A ground-state bootstrap for a spin-½ chain with XXZ and YY terms

Each site n ∈ ℤ has a spin ½, with Pauli matrices Xₙ, Yₙ, Zₙ, and

H = Σₙ [−XₙXₙ₊₁Zₙ₊₂ + YₙYₙ₊₁].

Without a trial state, bound ⟨XₙXₙ₊₁Zₙ₊₂⟩ and the energy per site, e, in every translation-invariant ground state.

Bounds are rounded outwards (lower ones down, upper ones up). Widths and percentages come from the printed bounds.

A ground state is stationary and no local operator A can lower its energy, so ⟨[H, A]⟩ = 0 and ⟨A†[H, A]⟩ ≥ 0. Here

[H, Xₙ] = 2i(−Yₙ₋₁Zₙ − ZₙYₙ₊₁ − Xₙ₋₂Xₙ₋₁Yₙ),
[H, Yₙ] = 2i(Xₙ₋₂Xₙ₋₁Xₙ − Xₙ₋₁ZₙZₙ₊₁ − ZₙXₙ₊₁Zₙ₊₂),
[H, Zₙ] = 2i(Yₙ₋₁Xₙ + XₙYₙ₊₁ + Xₙ₋₁YₙZₙ₊₁ + YₙXₙ₊₁Zₙ₊₂).

A semidefinite program over locally translation-invariant density matrices on three spins gives only ⟨XₙXₙ₊₁Zₙ₊₂⟩ ≥ −1. Each line adds one equation, or the real part of one inequality, rescaled and with its strings translated to the origin. It was picked for its gain and brevity, from up to 12 violated ones tried at that step. Its value at the previous optimum and the program's new bound follow. Any last steps that gained almost nothing are left out.
- A = Y₁: ⟨X₁X₂Z₃⟩ ≥ 0 (was −1.00), and now ⟨XₙXₙ₊₁Zₙ₊₂⟩ ≥ −0.001.

Starting afresh from e ≤ 2.001:
- A = 3Z₁ − iX₁Y₂: ⟨10Y₁Y₂ + 3Y₁Y₃ − 11X₁X₂Z₃ − 3X₁Z₂X₃ + 3Z₁Z₂Z₃⟩ ≤ −3 (was 30.00), and now e ≤ 0.084.
- A = X₁: ⟨2Y₁Y₂ − X₁X₂Z₃⟩ ≤ 0 (was 1.00), and now e ≤ 0.001.
No short condition was found that clearly improves ⟨XₙXₙ₊₁Zₙ₊₂⟩ ≤ 1.

The state may be averaged over complex conjugation and over the Pauli strings that commute with H, which settles many equations. With the remaining ones that fit the window (for single strings A within it), and the inequalities of all A on k adjacent spins, the bounds are as follows. Widths are those of e, relative to the estimate |e| ≈ 1.21389 from the trial state below.

spins | k | equations | ⟨XₙXₙ₊₁Zₙ₊₂⟩ | e | width / |e| | time
3 | 2 | 0 | −0.001 to 1 | −2.001 to −0.333 | 137% | 0.08 s
4 | 2 | 0 | −0.001 to 0.708 | −1.334 to −0.333 | 82% | 0.07 s
5 | 3 | 2 | 0.184 to 0.578 | −1.334 to −0.699 | 52% | 0.2 s
6 | 4 | 17 | 0.269 to 0.545 | −1.334 to −0.868 | 38% | 2 s
7 | 4 | 56 | 0.292 to 0.488 | −1.256 to −0.903 | 29% | 16 s

A matrix-product state of bond dimension 32 has ⟨XₙXₙ₊₁Zₙ₊₂⟩ = 0.3714 and proves e ≤ −1.21389. On seven spins:

conditions | ⟨XₙXₙ₊₁Zₙ₊₂⟩
equations only | −0.526 to 0.526
equations, k = 1 | −0.001 to 0.526
equations, k = 2 | 0.006 to 0.526
equations, k = 3 | 0.198 to 0.501
equations, k = 4 | 0.292 to 0.488
e ≤ −1.21389 only | 0.285 to 0.514
equations, k = 4, e ≤ −1.21389 | 0.349 to 0.453

On seven spins positivity alone gives e ≥ −1.256, and commutators add nothing to these digits. Without a trial state, the best bounds are 0.292 ≤ ⟨XₙXₙ₊₁Zₙ₊₂⟩ ≤ 0.488 and −1.256 ≤ e ≤ −0.903. They come from the first table's row for seven spins. The programs' certificates are not printed.